Squares of spin sums for a Heisenberg magnet on a graph of seven sites and nine bonds

Site i has spin sᵢ and spin vector Sᵢ (ħ = 1). Enclose the lowest eigenvalue E₀ of
  (a) H = 2S₁·S₂ + S₁·S₃ + S₂·S₃ + 3S₃·S₄ + 2S₃·S₅ + 3S₄·S₅ + S₅·S₆ + S₅·S₇ + 2S₆·S₇, with spin 5/2 on sites 1, 2, 4, 6 and 7; 2 on sites 3 and 5
  (b) H = 3S₁·S₂ + 4S₁·S₃ + 4S₂·S₃ + 3S₃·S₄ + 2S₃·S₅ + 3S₄·S₅ + 4S₅·S₆ + 4S₅·S₇ + 3S₆·S₇, with all spins 3/2

Bounds are rounded outwards (lower ones down, upper ones up). Percentages come from the rounded numbers as printed, and those for product states are rounded up.

(a) Each Sᵢ² is a number, so any diagonal may be added to the matrix of couplings. The diagonal (2, 2, 3, 4, 3, 2, 2) makes it positive semidefinite:
  2H + 2S₁² + 2S₂² + 3S₃² + 4S₄² + 3S₅² + 2S₆² + 2S₇² = (1/2)(2S₁ + 2S₂ + S₃)² + (1/2)(S₅ + 2S₆ + 2S₇)² + (1/4)(3S₃ + 4S₄ + 3S₅)² + (1/4)(S₃ − S₅)².
So E₀ ≥ −[2·(35/4) + 2·(35/4) + 3·6 + 4·(35/4) + 3·6 + 2·(35/4) + 2·(35/4)]/2 = −141/2 = −70.5. Not every square can vanish:
  (2S₁ + 2S₂ + S₃)² ≥ 2. With A = S₁ + S₂ and B = S₃ it equals 2(A + B)² + 2A² − B², which is least when A + B, A and B have the spins 1, 1 and 2.
  (S₅ + 2S₆ + 2S₇)² ≥ 2. With A = S₅ and B = S₆ + S₇ it equals 2(A + B)² − A² + 2B², which is least when the spins are 1, 2 and 1.
  (3S₃ + 4S₄ + 3S₅)² ≥ 8. With A = S₃ + S₅ and B = S₄ it equals 12(A + B)² − 3A² + 4B², which is least when the spins are 1/2, 3 and 5/2.
  (S₃ − S₅)² ≥ 4. With A = S₃ and B = S₅ it equals −(A + B)² + 2A² + 2B², which is least when the spins are 4, 2 and 2.
This adds [(1/2)·2 + (1/2)·2 + (1/4)·8 + (1/4)·4]/2, and E₀ ≥ −68.

For an upper bound, take coherent spins in a plane, with sites 1 to 7 at 0°, 150°, 270°, 90°, 270°, 0°, 150°. Each bond gives its coupling times sᵢsⱼ times a cosine. Leaving out any zeros, ⟨H⟩ = (25/2)·(−√3/2) + 5·(−1/2) + 15·(−1) + 8 + 15·(−1) + 5·(−1/2) + (25/2)·(−√3/2) = −27 − 25√3/2 ≤ −48.6506. For classical vectors of lengths sᵢ the same identity gives H ≥ −99/2, so no product state is more than 1.8% deeper.

To do better, take the state with
  S₄ and S₃ + S₅ (spin 4) coupled to spin 3/2 up, with scalar product −25/2 and ⟨S₃ᶻ⟩ = ⟨S₅ᶻ⟩ = 3/2, ⟨S₄ᶻ⟩ = −3/2
  the singlets S₁·S₂ = S₆·S₇ = −35/4
In a group of sites at its largest spin p, Sᵢ acts as sᵢ/p times the group's spin, and an inner bond gives sᵢsⱼ. The moments follow from a rule: if spins p and q are coupled to total spin S with Sᶻ = S, the first has the mean z component [S(S+1) + p(p+1) − q(q+1)]/(2S + 2). A bond between separate factors of the state gives ⟨Sᵢᶻ⟩⟨Sⱼᶻ⟩. This gives ⟨H⟩ = 2·(−35/4) + 3·(−25/4) + 2·4 + 3·(−25/4) + 2·(−35/4) = −129/2 = −64.5.

Hence −68 ≤ E₀ ≤ −64.5, a gap of 5.4% of the trial energy's depth below the spectrum's mean (at 0).

(b) The diagonal (3, 3, 15/2, 9/2, 15/2, 3, 3) makes the couplings positive semidefinite:
  2H + 3S₁² + 3S₂² + (15/2)S₃² + (9/2)S₄² + (15/2)S₅² + 3S₆² + 3S₇² = (1/3)(3S₁ + 3S₂ + 4S₃)² + (1/2)(2S₃ + 3S₄ + 2S₅)² + (1/6)S₃² + (1/3)(4S₅ + 3S₆ + 3S₇)² + (1/6)S₅².
So E₀ ≥ −[3·(15/4) + 3·(15/4) + (15/2)·(15/4) + (9/2)·(15/4) + (15/2)·(15/4) + 3·(15/4) + 3·(15/4)]/2 = −945/16 = −59.0625. Also
  (3S₁ + 3S₂ + 4S₃)² ≥ 6. With A = S₁ + S₂ and B = S₃ it equals 12(A + B)² − 3A² + 4B², which is least when the spins are 1/2, 2 and 3/2.
  (2S₃ + 3S₄ + 2S₅)² ≥ 15/4. With A = S₃ + S₅ and B = S₄ it equals 6(A + B)² − 2A² + 3B², which is least when the spins are 1/2, 2 and 3/2.
  S₃² ≥ 15/4, as its spin is at least 3/2.
  (4S₅ + 3S₆ + 3S₇)² ≥ 6. With A = S₅ and B = S₆ + S₇ it equals 12(A + B)² + 4A² − 3B², which is least when the spins are 1/2, 3/2 and 2.
  S₅² ≥ 15/4, as its spin is at least 3/2.
This adds [(1/3)·6 + (1/2)·(15/4) + (1/6)·(15/4) + (1/3)·6 + (1/6)·(15/4)]/2, and E₀ ≥ −111/2 = −55.5.

For an upper bound, take coherent spins in a plane, with sites 1 to 7 at 0°, 240°, 120°, 270°, 60°, 180°, 300°. Then ⟨H⟩ = (27/4)·(−1/2) + 9·(−1/2) + 9·(−1/2) + (27/4)·(−√3/2) + (9/2)·(1/2) + (27/4)·(−√3/2) + 9·(−1/2) + 9·(−1/2) + (27/4)·(−1/2) = −45/2 − 27√3/4 ≤ −34.1913. For classical vectors the same identity gives H ≥ −567/16, so no product state is more than 3.7% deeper.

To do better, take the state with
  S₃ and S₁ + S₂ (spin 3) coupled to spin 3/2 up, with scalar product −6 and ⟨S₁ᶻ⟩ = ⟨S₂ᶻ⟩ = 6/5, ⟨S₃ᶻ⟩ = −9/10
  S₄ + S₆ + S₇ (spin 9/2) and S₅ coupled to spin 3 up, with scalar product −33/4 and ⟨S₄ᶻ⟩ = ⟨S₆ᶻ⟩ = ⟨S₇ᶻ⟩ = 11/8, ⟨S₅ᶻ⟩ = −9/8
This gives ⟨H⟩ = 3·(9/4) + 4·(−3) + 4·(−3) + 3·(−9/10)·(11/8) + 2·(−9/10)·(−9/8) + 3·(−11/4) + 4·(−11/4) + 4·(−11/4) + 3·(9/4) = −679/16 = −42.4375.

Hence −55.5 ≤ E₀ ≤ −42.4375, a gap of 31% of the trial energy's depth below the spectrum's mean (at 0). Numerically (uncertified) E₀ ≈ −49.8888, so the upper bound has 57% of the slack.